Density-matrix conditions for a sawtooth ring of 3 triangles in the Hubbard model

The six sites have one orbital each, and the nine bonds are 1–2–3, 1–3, 1–4, 1–5, 2–4, 2–6, 3–5 and 3–6. The Hamiltonian is H = −t Σ hᵢⱼ + U Σ nᵢ↑nᵢ↓, where hᵢⱼ = Σσ (c†ᵢσ cⱼσ + h.c.) hops along a bond. Here t = 1 and U = 4, so energies are in units of t.

We bound E₀, the lowest energy of this finite lattice model with six electrons and any spin, by minimizing ⟨H⟩ under conditions that every two-electron density matrix obeys. The dual solutions are verified in interval arithmetic.

Bounds are rounded outwards (lower ones down, upper ones up). Gaps, gains and their percentages come from the printed numbers, and those marked ≤ are rounded up.

The one-electron levels are −3.236, −0.618 (twice), 1.236 and 1.618 (twice), so six free electrons close a shell below a gap of 1.854. The best determinant found, which breaks spin symmetry with |n↑ − n↓| up to 0.65, gives E₀ ≤ −3.213 and a Lanczos vector of spin 0 over 400 determinants gives E₀ ≤ −4.263, a correlation energy of 1.050.

Averaged over spin rotations and the six permutations of the sites that preserve H, the one- and two-electron density matrices have 80 distinct entries, which fix ⟨H⟩ and are tied by ⟨Σnᵢ⟩ = 6 and ⟨c†c(Σnᵢ − 6)⟩ = 0. Condition D asks for ⟨A†A⟩ ≥ 0 for every combination A of products cc, which gives blocks of 21 singlet and 15 triplet pairs. Alone, it lets all 15 electron pairs take the ground state of two electrons with the one-body terms divided by 5. That energy is at least −1.0703 for a singlet and −0.7709 for a triplet, so E₀ ≥ 15×(−1.0703) = −16.0545. This puts 5.35 electrons in one orbital.

Q does the same for c†c†, and G for c†c less a constant, with 36 charge and 36 spin operators. T1 and T2 ask for ⟨A†A + AA†⟩ ≥ 0 with A made of ccc or of c†cc, in which three-electron terms cancel; T2 has 216 spin-½ and 90 spin-3/2 operators. Symmetry splits the blocks further.

conditions | largest block | seconds | E₀ ≥ | gap/correlation energy
DQ | 13 | 0.05 | −5.607 | 128%
DG | 20 | 0.07 | −4.729 | 44%
DQG | 20 | 0.08 | −4.661 | 38%
DQG + T1 | 36 | 0.1 | −4.365 | 9.7%
DQG + T2 terms within a bond | 31 | 0.1 | −4.612 | 33%
DQG + T2 terms on any two sites | 52 | 0.2 | −4.452 | 18%
DQG + T1 + T2 | 112 | 0.7 | −4.315 | 5.0%

The optima found violate the missing conditions by these lowest eigenvalues, for A with a unit vector of coefficients over distinct products of spin orbitals.

optimum | Q (singlet, triplet) | G (charge, spin) | T1 (spin ½, 3/2) | T2 (spin ½, 3/2)
D | −1.8, −1.8 | −1.8, −11 | −1.9, −1.9 | −11, −11
DQ | imposed | −0.32, −0.32 | −0.14, −0.076 | −0.42, −0.37
DG | −0.044, −0.0062 | imposed | −0.067, −0.029 | −0.093, −0.057
DQG | imposed | imposed | −0.086, −0.024 | −0.12, −0.071
DQG + T1 | imposed | imposed | imposed | −0.0073, −0.0075

A most violated T2 operator at the DQG optimum has 1%, 42% and 57% of its weight on one, two and three sites. Of the 0.346 that T1 and T2 gain together, T1 alone brings 86% and T2 within bonds 14%. Taking one block out of DQG lowers its unrounded bound by 0.207 for G's spin block, 0.079 for G's charge block, 0.064 for Q's singlets, 0.060 for D's singlets and 0.002 for D's triplets, and by under 0.001 for Q's triplets. Some of the uncertified optimal moments compare with the symmetry-averaged trial state's as follows.

moment | DQ | DQG | all five | trial state
⟨n₁⟩ | 0.974 | 0.967 | 0.974 | 0.975
⟨n₄⟩ | 1.026 | 1.033 | 1.026 | 1.024
⟨n₁↑n₁↓⟩ | 0.068 | 0.101 | 0.126 | 0.131
⟨n₄↑n₄↓⟩ | 0.093 | 0.121 | 0.132 | 0.136
⟨h₁₂⟩ | 0.426 | 0.515 | 0.448 | 0.434
⟨h₁₄⟩ | 1.044 | 0.963 | 1.010 | 1.029
⟨S₁·S₂⟩ | −0.031 | −0.030 | 0.017 | 0.032
⟨S₁·S₄⟩ | −0.445 | −0.239 | −0.253 | −0.257
natural occupation 2 | 1.847 | 1.766 | 1.766 | 1.782
natural occupation 3 | 1.847 | 1.766 | 1.766 | 1.782
natural occupation 4 | 0.153 | 0.204 | 0.192 | 0.182
natural occupation 5 | 0.150 | 0.195 | 0.191 | 0.182

As the electron number N varies, the first three rungs give these lower bounds.

N | best determinant | trial spin | E₀ ≤ | DQ | DG | DQG | last gap/correlation energy
2 | −5.69878 | 0 | −5.92613 | −5.92614 | −5.92614 | −5.92614 | ≤0.01%
3 | −5.863 | 1/2 | −6.186 | −6.536 | −6.288 | −6.287 | 31%
4 | −5.984 | 1 | −6.378 | −6.940 | −6.557 | −6.534 | 40%
5 | −4.972 | 1/2 | −5.643 | −6.733 | −6.124 | −6.093 | 67%
6 | −3.213 | 0 | −4.263 | −5.607 | −4.729 | −4.661 | 38%
7 | −0.196 | 1/2 | −0.927 | −1.926 | −1.843 | −1.318 | 53%
8 | 3.569 | 0 | 3.069 | 2.603 | 1.875 | 2.894 | 35%